The one-dimensional exponential model of [H–Li–H–H]²⁺

Four electrons on a continuous line repel by w(r) = exp(−r/2), in atomic units. Fixed nuclei of charges 1, 3, 1 and 1 at x = −3, −1, 1 and 3 attract each with v(x) = −exp(−|x + 3|/2) − 3 exp(−|x + 1|/2) − exp(−|x − 1|/2) − exp(−|x − 3|/2). E is the lowest singlet, and E′ the lowest triplet. Nuclear repulsion is not included.

Bounds, including those on v, orbital energies and Onsager's cost, are rounded outwards (lower ones down, upper ones up). Gaps and the percentage recovered come from the printed numbers.

Cutting the line at ±10 with Neumann conditions can only lower E, and v ≥ −0.070 outside. With one, two, three or four electrons out there, their repulsion dropped and the rest bounded as below, the energy is at least −6.748 − 0.070 = −6.818, −5.345 − 2 × 0.070 = −5.485, −3.003 − 3 × 0.070 = −3.213 or −4 × 0.070 = −0.280. So a lower bound for |x| < 10 holds on the whole line, up to −6.818.

At the nuclei, v(−3) = −1 − 3 exp(−1) − exp(−2) − exp(−3) = −2.289, v(−1) = −exp(−1) − 3 − exp(−1) − exp(−2) = −3.871, v(1) = −exp(−2) − 3 exp(−1) − 1 − exp(−1) = −2.607 and v(3) = −exp(−3) − 3 exp(−2) − exp(−1) − 1 = −1.824. Inside the cuts, orbitals 1 to 5 have energies of at least −3.003, −2.193, −1.739, −1.318, −0.906. Dropping w gives E ≥ −2 × 3.003 − 2 × 2.193 = −10.392.

Onsager: w is positive definite, so the four electrons with countercharges 0.7, 1.5, 1 and 0.4 at −3, −1, 1 and 3 have energy ≥ 0, self-terms included. In place of their repulsion, v becomes −0.3 exp(−|x + 3|/2) − 1.5 exp(−|x + 1|/2) − 0.6 exp(−|x − 3|/2), at a cost of ½(4 + 0.7² + 1.5² + 1² + 0.4²)w(0) + 2.95w(2) + 1.3w(4) + 0.28w(6) ≤ 5.226. The new levels inside the cuts give E ≥ −2 × 1.148 − 2 × 0.658 − 5.226 = −8.838, recovering 59% of w's effect (about 2.65).

A preliminary trial state gives E ≤ −7.73. Bazley's inequality w ≥ P[P(w + c)⁻¹P]⁻¹P − c holds for any projection P and shift c > 0. If P keeps the orbital products with energy under the cutoff −7.73 + 6c, all others stay at or above −7.73, and a finite matrix gives the bound. Projected singly, the pairs in the orbitals (1,1,2,2), even or odd under exchange, would trade means for harmonic means:
pair | number | ⟨w⟩ | 1/⟨1/(w + 0.1)⟩ − 0.1
(1,1) even | 1 | 0.686 | 0.626
(1,2) odd | 3 | 0.494 − 0.088 ≈ 0.406 | 0.352
(1,2) even | 1 | 0.494 + 0.088 ≈ 0.582 | 0.493
(2,2) even | 1 | 0.489 | 0.352
First order is about −10.392 + 0.686 + 3 × 0.406 + 0.582 + 0.489 ≈ −7.417. The cutoff −7.13 keeps 59 singlets and gives −7.762. The best trial state's main configurations in the first eight orbitals have these uncertified weights.
orbitals | energy | in that matrix's lowest state | in the best trial state
(1,1,2,2) | −2 × 3.003 − 2 × 2.193 = −10.392 | 0.6211 | 0.6155
(1,1,2,4) | −2 × 3.003 − 2.193 − 1.318 = −9.517 | 0.2408 | 0.2417
(1,2,2,3) | −3.003 − 2 × 2.193 − 1.739 = −9.128 | 0.0376 | 0.0395
(1,1,2,3) | −2 × 3.003 − 2.193 − 1.739 = −9.938 | 0.0392 | 0.0389
(1,1,3,3) | −2 × 3.003 − 2 × 1.739 = −9.484 | 0.0382 | 0.0381
(1,1,4,4) | −2 × 3.003 − 2 × 1.318 = −8.642 | 0.0064 | 0.0066
(1,1,3,5) | −2 × 3.003 − 1.739 − 0.906 = −8.651 | 0.0036 | 0.0036
all others | – | 0.0131 | 0.0161

Rayleigh–Ritz with walls at ±10 gives upper bounds, and gaps are relative to w's effect, 2.65.
c | cutoff | Neumann states | lower | upper | gap | time
0.1 | −7.13 | 59 | −7.762 | −7.738 | 0.91% | 80 ms
0.3 | −5.93 | 185 | −7.7490 | −7.7408 | 0.31% | 0.14 s
0.7 | −3.53 | 1016 | −7.7442 | −7.7415 | 0.10% | 0.79 s
With fewer states, Neumann cuts at ±5 give −7.766 inside and −7.592 outside, and walls there give −7.722. Neumann cuts at ±7 give −7.746 inside and −7.057 outside, and walls there give −7.741. Altogether −7.7442 ≤ E ≤ −7.7415.

The same method encloses the other state.
state | bound without w (inside the cuts) | main orbitals and weight | lower | upper | minus E
lowest triplet | −9.938 | (1,1,2,3), 69% | −7.6031 | −7.6006 | [0.1384, 0.1436]

Moving the four nuclei gives:
spacings | nuclear repulsion | that plus E | E′ − E (≥ 0 by Lieb–Mattis)
1, 1, 1 | 7w(1) + 4w(2) + w(3) = 5.9404 | [−3.7397, −3.7358] | [0.4239, 0.4337]
1.5, 1.5, 1.5 | 7w(1.5) + 4w(3) + w(4.5) = 4.3045 | [−4.3428, −4.3377] | [0.2623, 0.2722]
2, 2, 2 | 7w(2) + 4w(4) + w(6) = 3.16628 | [−4.5780, −4.5752] | [0.1384, 0.1436]
2.5, 2.5, 2.5 | 7w(2.5) + 4w(5) + w(7.5) = 2.3574 | [−4.6642, −4.6603] | [0.0556, 0.0676]
3.5, 3.5, 3.5 | 7w(3.5) + 4w(7) + w(10.5) = 1.3425 | [−4.6978, −4.6895] | [0, 0.0157]
The total falls at each step outwards.